Energy bounds for the spin-½ Ising–XX chain with correlated random bonds

An infinite chain has spins Sₙ of length ½ (ħ = 1). A bond of type A adds SᶻₙSᶻₙ₊₁ to H, and one of type B adds 0.5 (SˣₙSˣₙ₊₁ + SʸₙSʸₙ₊₁). The letters form a Markov chain: A follows A with probability 2/3, and follows B with probability 1. Bound the ground-state energy per site, e.

Bounds are rounded outwards (lower ones down, upper ones up). Gaps come from the printed bounds.

A and B have frequencies 3/4 and 1/4. Share each term equally among the windows of three spins that hold it. H is the sum of the windows' operators, so e is at least the mean of their lowest levels.

bonds | frequency | operator | lowest level
AA | 1/2 | 0.5 Sᶻ₁Sᶻ₂ + 0.5 Sᶻ₂Sᶻ₃ | −0.25
AB | 1/4 | 0.5 Sᶻ₁Sᶻ₂ + 0.25 (Sˣ₂Sˣ₃ + Sʸ₂Sʸ₃) | −√2/8 ≈ −0.1768
BA | 1/4 | 0.25 (Sˣ₁Sˣ₂ + Sʸ₁Sʸ₂) + 0.5 Sᶻ₂Sᶻ₃ | −√2/8 ≈ −0.1768

So e ≥ −0.2134.

On four spins equal shares give −0.2126. Shares may depend on the word, if they still add up along the chain. These optimized and rounded ones do better:

bonds | frequency | operator | lowest level
AAA | 1/3 | Sᶻ₂Sᶻ₃ | −0.25
AAB | 1/6 | Sᶻ₂Sᶻ₃ + 0.25 (Sˣ₃Sˣ₄ + Sʸ₃Sʸ₄) | −√5/8 ≈ −0.2795
ABA | 1/4 | 0 | 0
BAA | 1/6 | 0.25 (Sˣ₁Sˣ₂ + Sʸ₁Sʸ₂) + Sᶻ₂Sᶻ₃ | −√5/8 ≈ −0.2795
BAB | 1/12 | 0.25 (Sˣ₁Sˣ₂ + Sʸ₁Sʸ₂) + Sᶻ₂Sᶻ₃ + 0.25 (Sˣ₃Sˣ₄ + Sʸ₃Sʸ₄) | −√2/4 ≈ −0.3536

So e ≥ −0.2060.

On five spins equal shares give −0.2087. These optimized and rounded ones do better:

bonds | frequency | operator | lowest level
AAAA | 2/9 | 0.5 Sᶻ₂Sᶻ₃ + 0.5 Sᶻ₃Sᶻ₄ | −0.25
AAAB | 1/9 | 0.5 Sᶻ₂Sᶻ₃ + 0.6 Sᶻ₃Sᶻ₄ + 0.15 (Sˣ₄Sˣ₅ + Sʸ₄Sʸ₅) | −(5 + 3√5)/40 ≈ −0.29271
AABA | 1/6 | 0.25 Sᶻ₂Sᶻ₃ + 0.1 (Sˣ₃Sˣ₄ + Sʸ₃Sʸ₄) + 0.15 Sᶻ₄Sᶻ₅ | −√5/20 ≈ −0.11180
ABAA | 1/6 | 0.15 Sᶻ₁Sᶻ₂ + 0.1 (Sˣ₂Sˣ₃ + Sʸ₂Sʸ₃) + 0.25 Sᶻ₃Sᶻ₄ | −√5/20 ≈ −0.11180
ABAB | 1/12 | 0.15 Sᶻ₁Sᶻ₂ + 0.15 (Sˣ₂Sˣ₃ + Sʸ₂Sʸ₃) + 0.35 Sᶻ₃Sᶻ₄ + 0.1 (Sˣ₄Sˣ₅ + Sʸ₄Sʸ₅) | −0.16684
BAAA | 1/9 | 0.15 (Sˣ₁Sˣ₂ + Sʸ₁Sʸ₂) + 0.6 Sᶻ₂Sᶻ₃ + 0.5 Sᶻ₃Sᶻ₄ | −(5 + 3√5)/40 ≈ −0.29271
BAAB | 1/18 | 0.15 (Sˣ₁Sˣ₂ + Sʸ₁Sʸ₂) + 0.6 Sᶻ₂Sᶻ₃ + 0.6 Sᶻ₃Sᶻ₄ + 0.15 (Sˣ₄Sˣ₅ + Sʸ₄Sʸ₅) | −3√5/20 ≈ −0.33541
BABA | 1/12 | 0.1 (Sˣ₁Sˣ₂ + Sʸ₁Sʸ₂) + 0.35 Sᶻ₂Sᶻ₃ + 0.15 (Sˣ₃Sˣ₄ + Sʸ₃Sʸ₄) + 0.15 Sᶻ₄Sᶻ₅ | −0.16684

So e ≥ −0.2044.

From above, cut the chain into blocks in symmetrized ground states, so that cut bonds average to zero. For example, open blocks have ground energies −0.250 for A, −0.250 for B, −0.750 for AAA, −0.604 for AAB, −0.559 for ABA and −0.559 for BAB. Cuts chosen from left to right, each after seeing the bonds of the longest allowed block and the next bond, give e ≤ −0.12499 for blocks of up to 2 spins, −0.168 for 4, −0.183 for 6, −0.190 for 8 and −0.1940 for 10.

In the optimized lower bounds below, each window may pass to the next any operator on their common spins, which can beat the shares printed above. A gap is the distance to −0.1940, as a fraction of |e| ≈ 0.1940.

spins | words | equal shares | gap | optimized | gap | time
3 | 3 | −0.2134 | 10% | −0.2134 | 10% | 0.07 s
4 | 5 | −0.2126 | 9.6% | −0.2060 | 6.2% | 0.2 s
5 | 8 | −0.2087 | 7.6% | −0.2043 | 5.3% | 0.4 s
6 | 13 | −0.208 | 7.2% | −0.2033 | 4.8% | 2 s

Hence −0.2033 ≤ e ≤ −0.1940. The lower bound comes from the optimized windows of six spins in this table, by a separate certificate that is not printed. As an uncertified estimate, a matrix-product state on a typical sample of 1500 bonds has −0.203 per site.